Bottom of the lowest band, from local energies, in an orthorhombic lattice with space group Pccm

A particle in the infinite continuum has H = −∇² + V, where

V = −1.5 C₁ + C₂ + 2 C₃
C₁ = cos x
C₂ = cos y
C₃ = sin x sin y cos z

The coordinates are the phases bᵢ·r of the cell's reciprocal basis, so ∇² = ∂x² + 1.5∂y² + 2∂z², with energies in units of ħ²b₁²/2m. Reciprocal vectors G = (h, j, l) have integer entries, and |G|² = h² + 1.5j² + 2l². Bound the least energy E₀, which is measured from V's mean.

Bounds are rounded outwards (lower ones down, upper ones up). Percentages come from the printed numbers.

Term by term V ≥ −(1.5×1 + 1×1 + 2×1) = −4.5, and subdividing the cell proves V ≥ v = −2.8. To improve on E₀ ≥ −2.8, write H = (∇ + ∇S)†·(∇ + ∇S) + ε, with S real and periodic. Here ε = V + ∇²S − |∇S|² is the local energy of exp(−S). The first term is nonnegative and annihilates exp(−S), so min ε ≤ E₀ ≤ max ε (Barta).

Build S from C₁, C₂ and C₃. Each symmetrized wave C below has −∇²C = tC, so its coefficient in ∇Cᵢ·∇Cⱼ is that in CᵢCⱼ times (tᵢ + tⱼ − t)/2.

wave | t | size at most
C₁ | 1 | 1
C₂ | 1.5 | 1
C₃ | 4.5 | 1
C₄ = cos x cos y | 2.5 | 1
C₅ = cos 2x | 4 | 1
C₆ = cos 2y | 6 | 1
C₇ = sin 2x sin y cos z | 7.5 | 1
C₈ = cos 2z | 8 | 1
C₉ = sin x sin 2y cos z | 9 | 1
C₁₀ = cos 2x cos 2y | 10 | 1
C₁₁ = cos 2x cos 2z | 12 | 1
C₁₂ = cos 2y cos 2z | 14 | 1
C₁₃ = cos 2x cos 2y cos 2z | 18 | 1

C₁² = 1/2 + (1/2) C₅, so |∇C₁|² = 1/2 − (1/2) C₅
C₁C₂ = C₄, so ∇C₁·∇C₂ = 0
C₁C₃ = (1/2) C₇, so ∇C₁·∇C₃ = −(1/2) C₇
C₂² = 1/2 + (1/2) C₆, so |∇C₂|² = 3/4 − (3/4) C₆
C₂C₃ = (1/2) C₉, so ∇C₂·∇C₃ = −(3/4) C₉
C₃² = 1/8 − (1/8) C₅ − (1/8) C₆ + (1/8) C₈ + (1/8) C₁₀ − (1/8) C₁₁ − (1/8) C₁₂ + (1/8) C₁₃, so |∇C₃|² = 9/16 − (5/16) C₅ − (3/16) C₆ + (1/16) C₈ − (1/16) C₁₀ + (3/16) C₁₁ + (5/16) C₁₂ − (9/16) C₁₃

For S = s₁C₁ + s₂C₂ + s₃C₃, ε has mean −0.5 s₁² − 0.75 s₂² − 0.5625 s₃², and its terms include C₁ times −1.5 − s₁, C₂ times 1 − 1.5 s₂ and C₃ times 2 − 4.5 s₃.

The coefficients −1.5, 2/3 and 4/9 would make ∇²S cancel V. Tuned for a term-by-term estimate, S = −0.28 C₁ + 0.28 C₂ + 0.44 C₃ gives
ε = −0.2069 − 1.22 C₁ + 0.58 C₂ + 0.02 C₃ + 0.0997 C₅ + 0.0951 C₆ − 0.1232 C₇ − 0.0121 C₈ + 0.1848 C₉ + 0.0121 C₁₀ − 0.0363 C₁₁ − 0.0605 C₁₂ + 0.1089 C₁₃.
The waves add up to at most 2.553 in size, so E₀ ≥ −2.76.

Tuned for the true minimum, S = −0.67 C₁ + 0.4 C₂ + 0.32 C₃ gives
ε = −0.40205 − 0.83 C₁ + 0.4 C₂ + 0.56 C₃ + 0.25645 C₅ + 0.1392 C₆ − 0.2144 C₇ − 0.0064 C₈ + 0.192 C₉ + 0.0064 C₁₀ − 0.0192 C₁₁ − 0.032 C₁₂ + 0.0576 C₁₃.
Subdivision proves −1.33 ≤ ε ≤ 1.3 everywhere.

Since min ε is concave in S, it can be maximized numerically, and then proved by subdivision. The listed waves join S in order of their terms' sizes in the last ε above. The shortfall is measured from the upper end of −1.0568 ≤ E₀ ≤ −1.0567, which Ritz's method and a Schur complement give in 611 fully symmetric functions (the ground state is positive, so it has that symmetry).

waves in S | rounded coefficients of C₁, C₂, C₃ | E₀ ≥ | relative shortfall | time
C₁, C₂ and C₃ | −0.67, 0.40, 0.32 | −1.33 | 26% | 89 ms
+ C₅, C₇ | −0.88, 0.40, 0.35 | −1.25 | 18% | 0.2 s
+ C₆, C₉, C₁₃ | −0.86, 0.52, 0.38 | −1.18 | 12% | 0.7 s
+ C₄, C₈, C₁₀, C₁₁, C₁₂ | −0.89, 0.52, 0.39 | −1.127 | 6.7% | 0.5 s
+ 13 more from the previous row's ε | −1.0, 0.57, 0.41 | −1.083 | 2.5% | 0.8 s

Second-order perturbation theory gives −1.5²×(1/2)/1 − 1²×(1/2)/1.5 − 2²×(1/8)/4.5 ≈ −1.5694, which is provably too low, by about 49% of |E₀|.

Scale V by λ, and compare the first row's bound and relative shortfall with those of the Schur complement on the 6 functions of least t, which lowers λV among the rest to a floor proved afresh for each λ. Barta's bounds use the unrounded coefficients.

λ | E₀ at most | floor of λV | rounded coefficients in S | Barta | Schur
0.25 | −0.093482 | −0.699 | −0.28, 0.15, 0.10 | −0.1625 (74%) | −0.093507 (0.027%)
1 | −1.0567 | −2.8 | −0.67, 0.40, 0.32 | −1.33 (26%) | −1.071 (1.4%)
4 | −7.01 | −11.2 | −1.4, 0.87, 0.89 | −7.54 (7.6%) | −8.77 (25%)
16 | −34.5 | −44.8 | −2.6, 1.8, 2.3 | −36.1 (4.6%) | −48.9 (42%)

Barta's bound is the higher only at λ = 4 and 16.